A ladder of bounds on the lowest ¹A′, ³A′ and ³A″ levels of LiHeH⁴⁺ (isosceles triangle with apex angle 30°, R = 1.25 bohr)

Two electrons move in the continuum around fixed nuclei: Li and He are each a distance R from H, at an angle of 30°, where R = 1.25. In atomic units Ĥ = h₁ + h₂ + 1/r₁₂, with h = −∇²/2 − 3/r_Li − 1/r_H − 2/r_He. Energies omit the nuclear repulsion, 6/0.647 + 2/1.25 + 3/1.25 ≈ 13.27. The point group is Cs, with Li at (0.34, 0, 0), H at (−0.65, −0.77, 0) and He at (−0.18, 0.39, 0). In each of the sectors ¹A′ (totally symmetric), ³A′ and ³A″ (transforming like z), the levels are E₀ ≤ E₁ ≤ …, with each multiplet counted once. Enclose E₀.

Bounds are rounded outwards (lower ones and ρ down, upper ones up). Percentage gaps come from the printed numbers.

The simplest bound unites the centres. With the hydrogen-like g_A = −∇²/2 − 6/r_A, h = (1/2)g_Li + (1/6)g_H + (1/3)g_He, so dropping the repulsion and filling each g's shells gives at least −36 for singlets (1s²) and −22.5 for triplets (1s 2s). The states of h below −1.4 are counted by the eigenvalues above 1 of its Birman–Schwinger kernel. Expanding that in 1518 Sturmians, with a bound on the rest, shows that eigenvalue number 15 is at most 0.925, so there are only 14: 10×a′ + 4×a″. Gaussian orbitals |i⟩ approximate those, and 7×a′ + 3×a″ more allow for correlation. Bounds on their residuals prove h ≥ Σ eᵢ|i⟩⟨i| − 1.4(1 − P), where P projects on all 24. These are the main ones used below, with their radius about the centre of charge, their mean inverse distance from each kind of centre (which shows where they sit) and their e:

orbital | √⟨r²⟩ | ⟨1/r_Li⟩ | ⟨1/r_H⟩ | ⟨1/r_He⟩ | e
1a′ | 0.572 | 2.93 | 0.83 | 1.96 | −8.638
2a′ | 0.902 | 1.63 | 0.79 | 1.89 | −4.646
3a′ | 1.13 | 1.04 | 1.42 | 1.03 | −3.971
1a″ | 1.18 | 1.09 | 0.72 | 1.03 | −3.498
4a′ | 1.6 | 0.98 | 0.57 | 0.85 | −3.012
5a′ | 1.8 | 0.76 | 0.84 | 0.70 | −2.168
2a″ | 2.0 | 0.62 | 0.64 | 0.60 | −1.938
3a″ | 2.0 | 0.62 | 0.52 | 0.63 | −1.901
4a″ | 2.6 | 0.54 | 0.42 | 0.52 | −1.696

¹A′ has 17·18/2 (a′⊗a′) + 7·8/2 (a″⊗a″) = 181 configurations. ³A′ has 17·16/2 (a′⊗a′) + 7·6/2 (a″⊗a″) = 157 configurations. ³A″ has 17·7 (a′⊗a″) = 119 configurations. Without repulsion a configuration has its bare energy, the sum of its e. A state with an electron outside P is only known to lie above −8.638 − 1.4 = −10.038, a ceiling on every bound from these orbitals. Bazley's projection restores part of the repulsion: by Cauchy–Schwarz, 1/r₁₂ is at least the operator that is (Q r₁₂ Q)⁻¹ on a set Q of configurations and 0 elsewhere, so that replacement lowers every level.

Alone in Q, a configuration is lifted by 1/⟨r₁₂⟩, which is less than its true ⟨1/r₁₂⟩, while the others stay at their bare energies. The lowest few are:

sector | configuration | bare | ⟨r₁₂⟩ | bare + 1/⟨r₁₂⟩ | ⟨1/r₁₂⟩
¹A′ | (1a′)² | −8.638 − 8.638 = −17.276 | 0.6840 | −15.81 | 1.95
¹A′ | 1a′ 2a′ | −8.638 − 4.646 = −13.284 | 0.8485 | −12.11 | 1.64
¹A′ | 1a′ 3a′ | −8.638 − 3.971 = −12.609 | 1.167 | −11.75 | 1.12
¹A′ | 1a′ 4a′ | −8.638 − 3.012 = −11.650 | 1.469 | −10.97 | 0.949
³A′ | 1a′ 2a′ | −8.638 − 4.646 = −13.284 | 1.085 | −12.36 | 1.08
³A′ | 1a′ 3a′ | −8.638 − 3.971 = −12.609 | 1.283 | −11.83 | 0.910
³A′ | 1a′ 4a′ | −8.638 − 3.012 = −11.650 | 1.513 | −10.99 | 0.777
³A′ | 1a′ 5a′ | −8.638 − 2.168 = −10.806 | 1.782 | −10.24 | 0.676
³A″ | 1a′ 1a″ | −8.638 − 3.498 = −12.136 | 1.252 | −11.34 | 0.942
³A″ | 1a′ 2a″ | −8.638 − 1.938 = −10.576 | 1.957 | −10.07 | 0.603
³A″ | 1a′ 3a″ | −8.638 − 1.901 = −10.539 | 1.925 | −10.02 | 0.611
³A″ | 1a′ 4a″ | −8.638 − 1.696 = −10.334 | 2.491 | −9.93 | 0.502

With Q made of all configurations of the lowest orbitals (11 s in all), each sector's first two levels are bounded as follows:

orbitals | size of Q in ¹A′ | E₀ ≥ | E₁ ≥ | size of Q in ³A′ | E₀ ≥ | E₁ ≥ | size of Q in ³A″ | E₀ ≥ | E₁ ≥
1 | 1 | −15.815 | −13.284 | 0 | −13.284 | −12.609 | 0 | −12.136 | −10.576
2 | 3 | −15.781 | −12.609 | 1 | −12.609 | −12.363 | 0 | −12.136 | −10.576
3 | 6 | −15.770 | −12.088 | 3 | −12.362 | −11.828 | 0 | −12.136 | −10.576
4 | 7 | −15.765 | −12.087 | 3 | −12.362 | −11.828 | 3 | −11.337 | −10.576
6 | 16 | −15.729 | −12.074 | 10 | −12.344 | −11.813 | 5 | −11.328 | −10.576
9 | 31 | −15.723 | −12.040 | 22 | −12.329 | −11.809 | 14 | −11.324 | −10.539
14 | 65 | −15.710 | −12.034 | 51 | −12.324 | −11.791 | 40 | −11.300 | −10.060
19 | 112 | −15.689 | −11.971 | 93 | −12.303 | −11.784 | 78 | −11.293 | ceiling
24 | 181 | −15.567 | −11.886 | 157 | −12.260 | −11.747 | 119 | −11.251 | ceiling

For a normalized ψ of K symmetrized correlated Gaussians, λ = ⟨Ĥ⟩ is an upper bound and r = (Ĥ − λ)ψ is the residual. If λ < ρ ≤ E₁, then (Ĥ − E₀)(Ĥ − ρ) ≥ 0, which gives Temple's E₀ ≥ λ − ‖r‖²/(ρ − λ). Even with half its kinetic energy, h is certified to stay above −13.5. So with T the electrons' kinetic energy and any s > 0, Ĥ + c ≥ (T + s)/2 for c = 27 + s/2. Dividing the product by Ĥ + c discounts the residual's short wavelengths, and gives the weighted bound E₀ ≥ λ − μ(ρ + c)/(ρ − λ) for a certified μ ≥ 2⟨r|(T + s)⁻¹|r⟩. Both norms are rounded up far enough to cover the rounding of λ.

¹A′ has ρ = −11.886, s = 5 and c = 29.5:

K | λ | ‖r‖² | μ | Temple's bound | weighted bound | seconds
4 | −15.339 | 29.3 | 0.218 | −23.83 | −16.452 | 0.1
8 | −15.410 | 20.4 | 0.0795 | −21.20 | −15.808 | 0.3
16 | −15.4381 | 10.2 | 0.0184 | −18.31 | −15.5294 | 0.6
32 | −15.4445 | 5.57 | 0.00376 | −17.01 | −15.4632 | 1.3
64 | −15.44579 | 2.15 | 0.000433 | −16.050 | −15.44794 | 3.5
128 | −15.445939 | 1.07 | 4.69×10⁻⁵ | −15.747 | −15.446172 | 10
256 | −15.4459535 | 0.429 | 6.25×10⁻⁶ | −15.567 | −15.4459845 | 38

In the last row ρ − λ = 3.5599535, so the weighted bound subtracts 6.25×10⁻⁶·17.614/3.5599535 ≤ 0.0000310.

³A′ has ρ = −11.747, s = 5 and c = 29.5:

K | λ | ‖r‖² | μ | Temple's bound | weighted bound | seconds
4 | −11.979 | 32.2 | 0.471 | −150.8 | −48.021 | 0.1
8 | −12.144 | 22.2 | 0.175 | −68.1 | −19.970 | 0.3
16 | −12.219 | 13.9 | 0.0465 | −41.7 | −13.968 | 0.7
32 | −12.236 | 7.18 | 0.00913 | −27.0 | −12.568 | 1.6
64 | −12.2398 | 3.30 | 0.00161 | −18.94 | −12.2978 | 3.7
128 | −12.24042 | 1.13 | 0.000196 | −14.54 | −12.24748 | 10
256 | −12.24049 | 0.526 | 3.18×10⁻⁵ | −13.31 | −12.24164 | 36

In the last row ρ − λ = 0.49349, so the weighted bound subtracts 3.18×10⁻⁵·17.753/0.49349 ≤ 0.00115.

³A″ has ρ = −10.038, s = 5 and c = 29.5:

K | λ | ‖r‖² | μ | Temple's bound | weighted bound | seconds
4 | −11.111 | 19.3 | 0.195 | −29.1 | −14.648 | 0.2
8 | −11.208 | 10.4 | 0.0459 | −20.10 | −11.972 | 0.4
16 | −11.229 | 7.79 | 0.0135 | −17.77 | −11.450 | 1.0
32 | −11.2345 | 3.19 | 0.00266 | −13.91 | −11.2778 | 2.3
64 | −11.23557 | 1.52 | 0.000527 | −12.51 | −11.24414 | 5.9
128 | −11.23574 | 0.647 | 0.000127 | −11.776 | −11.23781 | 17
256 | −11.235784 | 0.394 | 3.04×10⁻⁵ | −11.565 | −11.236278 | 63

In the last row ρ − λ = 1.197784, so the weighted bound subtracts 3.04×10⁻⁵·19.462/1.197784 ≤ 0.000494.

Here are the lower bounds together. In brackets is each one's gap to the best upper bound, relative to the ionization energy (the ion's ground energy, from a separate trial function, less this level's upper bound: −8.637 + 15.445 = 6.808 for ¹A′, −8.637 + 12.240 = 3.603 for ³A′, −8.637 + 11.235 = 2.598 for ³A″).

method | ¹A′ | ³A′ | ³A″
united centres | −36 (302%) | −22.5 (285%) | −22.5 (434%)
bare | −17.276 (27%) | −13.284 (29%) | −12.136 (35%)
Bazley, one configuration | −15.815 (5.4%) | −12.609 (10%) | −11.338 (3.9%)
Bazley, 24 orbitals | −15.567 (1.8%) | −12.260 (0.54%) | −11.251 (0.59%)
Temple | −15.567 (1.8%) | −13.31 (30%) | −11.565 (13%)
weighted | −15.4459845 (0.00046%) | −12.24164 (0.032%) | −11.236278 (0.019%)
E₀ ∈ | [−15.4459845, −15.4459535] | [−12.24164, −12.24049] | [−11.236278, −11.235784]

³A′ − ¹A′ is in [3.2043135, 3.2054945], and the first row whose bound on ³A′ proves that order is "bare". ³A″ − ¹A′ is in [4.2096755, 4.2102005], and the first row whose bound on ³A″ proves that order is "bare". Adding at least 13.272 for the centres puts ¹A′ above −2.174, at least 5.048 above separated ground-state Li⁺ + He²⁺ + H⁺ (at most −(3 − 5/16)² ≤ −7.222, by a screened 1s² trial function). Adding at least 13.272 for the centres puts ³A′ above 1.030, at least 7.530 above separated ground-state Li²⁺ + He⁺ + H⁺ (−9/2 − 2 = −6.5). The lowest triplet is ³A′, as the same methods give ³A″ ≥ −11.236278. The last trial functions have these means, which are not bounds (Σ runs over the electrons, and equivalent centres are averaged):

state | kinetic energy | r₁₂ | 1/r₁₂ | Σ1/r_Li | Σ1/r_H | Σ1/r_He
¹A′ | 8.591 | 0.762 | 1.714 | 5.437 | 1.673 | 3.883
³A′ | 8.925 | 1.16 | 1.005 | 4.402 | 1.630 | 3.667
³A″ | 6.801 | 1.38 | 0.854 | 3.862 | 1.528 | 2.889